Bounds from concavity in the two-orbital Kanamori model on the comb at n = 2

Spin-½ electrons move on an infinite one-dimensional lattice with sites A and B in each cell. Each site i also has a second orbital, labelled i′. Each cell's bonds, with the far end's cell offset in brackets, are of two types:
  α (backbone): A–A(1)
  β (teeth): A–B
Coordination numbers are 3 for A, and 1 for B.

  H = Σ_bonds [−t T_ij − t′ T_i′j′] + Σ_sites [(U/2) q_i² + (U₂/2) q_i′² + ε′ q_i′ + U′ q_i q_i′ − J_H(2 S_i·S_i′ + (1/2) q_i q_i′ − P_ii′)],

with T_ij = Σ_σ (c†_iσ c_jσ + h.c.), q_i = n_i − 1, S_i the spin at i and P_ij = c†_i↑ c†_i↓ c_j↓ c_j↑ + h.c. Here t = 1, t′ = 0.5, U = 4, U₂ = 4, ε′ = 2, U′ = 2 and J_H = 1. There are n = 2 electrons per site, or 4 per cell, and e is the ground-state energy per site. What do energy bounds at other values of U′ prove about w = ⟨∂H/∂U′⟩ per site, in any ground state at U′ = 2?

Bounds on e and w are rounded outwards (lower ones down, upper ones up). Gaps come from the printed numbers.

Here w = 0.5⟨q_i q_i′ on A⟩ + 0.5⟨q_i q_i′ on B⟩, averaged over equivalent terms. The ground state at U′ = 2 is a trial state at any other U′, so e(U′) ≤ e(2) + (U′ − 2)w. A lower bound at a larger U′ therefore limits w from below, and one at a smaller U′ from above.

Lower bounds come from Anderson's argument. In a symmetry-averaged state equivalent terms have equal means, so one cell of H − μ Σ (q_i + q_i′) has the same mean as any cluster operator h with the same total coefficient for each type of term. That mean is at least the lowest level of h over all particle numbers, or the sum of these if several clusters share h. The coefficients are optimized on the sites A0 B0 (I) and A0 A1 (II), and then on A0 A1 B1 A2, there with T_ij and S_i·S_j allowed on further pairs, in 9 s a point. Sites are named by position, so B1 is site B of cell 1. Upper bounds are from matrix-product states of bond dimension up to 56. The gap between the two is given relative to the energy that the upper bound gains over uncorrelated sites, filled at random so as to minimize just the on-site terms.

At U′ = 2, with sites numbered from 1 as listed, the coefficients on two sites, at μ = 1.03, round to
  h on I = −T_12 − 0.5 T_1′2′ + 0.09 P_11′ + P_22′ + 0.03 S_1·S_1′ − 2 S_2·S_2′ + 0.17 q_1² + 0.28 q_1′² + 2 q_2² + 2 q_2′² − 0.08 q_1 q_1′ + 1.5 q_2 q_2′ + 0.45 q_1′ + 0.97 q_2′ − 0.75 q_1 − 1.03 q_2.
  h on II = −T_12 − 0.5 T_1′2′ + 0.91(P_11′ + P_22′)/2 − 2.03(S_1·S_1′ + S_2·S_2′)/2 + 1.83(q_1² + q_2²)/2 + 1.72(q_1′² + q_2′²)/2 + 1.58(q_1 q_1′ + q_2 q_2′)/2 + 0.52(q_1′ + q_2′)/2 − 0.28(q_1 + q_2)/2.
With 0, 1, 2, … electrons the lowest levels are about 6.23, 1.45, −0.69, −1.776, −1.783, −1.787, −0.91, 0.98, 5.51 on I; 4.89, 2.04, −0.10, −1.29, −1.933, −0.77, 0.64, 2.80, 5.37 on II. The proved minima give e ≥ [−1.7874 − 1.9333]/2 ≥ −1.861. A separate certificate, not shown, has less rounded coefficients, and its own minima over all particle numbers give −1.858.

At U′ = 4, the coefficients on two sites, at μ = 1.37, round to
  h on I = −T_12 − 0.5 T_1′2′ − 0.08 P_11′ + P_22′ + 0.09 S_1·S_1′ − 2 S_2·S_2′ + 0.03 q_1² + 0.02 q_1′² + 2 q_2² + 2 q_2′² − 0.1 q_1 q_1′ + 3.5 q_2 q_2′ + 0.17 q_1′ + 0.63 q_2′ − 0.4 q_1 − 1.37 q_2.
  h on II = −T_12 − 0.5 T_1′2′ + 1.08(P_11′ + P_22′)/2 − 2.09(S_1·S_1′ + S_2·S_2′)/2 + 1.97(q_1² + q_2²)/2 + 1.98(q_1′² + q_2′²)/2 + 3.6(q_1 q_1′ + q_2 q_2′)/2 + 0.46(q_1′ + q_2′)/2 − 0.97(q_1 + q_2)/2.
The levels are about 8.42, 1.40, −2.16, −2.226, −2.234, −2.236, −2.233, 0.31, 6.48 on I; 8.06, 3.79, 0.26, −1.28, −2.082, −1.11, 0.56, 3.52, 7.04 on II. The proved minima give e ≥ [−2.2359 − 2.0820]/2 ≥ −2.159. A separate certificate with less rounded coefficients gives −2.156.

The table's other lower bounds, including all those on 4 sites, come from separate certificates that are not shown. Unless stated otherwise, what follows uses the better lower bound in each row.
U′ | lower bound, 2 sites | lower bound, 4 sites | upper bound | uncorrelated sites | gap
0 | −1.834 | −1.116 | – | – | –
0.5 | −1.835 | −1.116 | – | – | –
1 | −1.837 | −1.119 | −1.036 | −0.500 | 15%
1.5 | −1.845 | −1.123 | – | – | –
2 | −1.858 | −1.133 | −1.039 | −0.500 | 17%
3 | −1.915 | −1.289 | – | – | –
4 | −2.156 | −1.866 | −1.802 | −1.736 | 97%
6 | −3.811 | −3.766 | – | – | –
8 | −5.780 | −5.756 | – | – | –

The chords from U′ = 2 are:
  to 0: w ≤ (−1.039 + 1.116)/2 ≤ 0.039
  to 0.5: w ≤ (−1.039 + 1.116)/1.5 ≤ 0.052
  to 1: w ≤ (−1.039 + 1.119) ≤ 0.080
  to 1.5: w ≤ (−1.039 + 1.123)/0.5 ≤ 0.168
  to 3: w ≥ (−1.289 + 1.039) ≥ −0.250
  to 4: w ≥ (−1.866 + 1.039)/2 ≥ −0.414
  to 6: w ≥ (−3.766 + 1.039)/4 ≥ −0.682
  to 8: w ≥ (−5.756 + 1.039)/6 ≥ −0.787
So −0.250 ≤ w ≤ 0.039, from U′ = 3 and 0. The trial state has −0.007 (uncertified). With two sites the range is −0.559 to 0.398. The short chord to 1.5 is not the best, and over so small a step the gap 0.094 amounts to 0.19 in w.

At U′ = 1 the best chords go to 2 and 0: w ≥ (−1.133 + 1.036) ≥ −0.097 and w ≤ (−1.036 + 1.116) ≤ 0.080, against −0.002 in the trial state.
At U′ = 4 the best chords go to 6 and 3: w ≥ (−3.766 + 1.802)/2 ≥ −0.982 and w ≤ (−1.802 + 1.289) ≤ −0.513, against −0.916 in the trial state.
Thus w falls by at least 0.416 from U′ = 1 to 4. Concavity also fills in the table: e(2.5) is at least the average of −1.133 and −1.289, so at least −1.211, and at most −1.039 + 0.5 × (0.039) ≤ −1.019.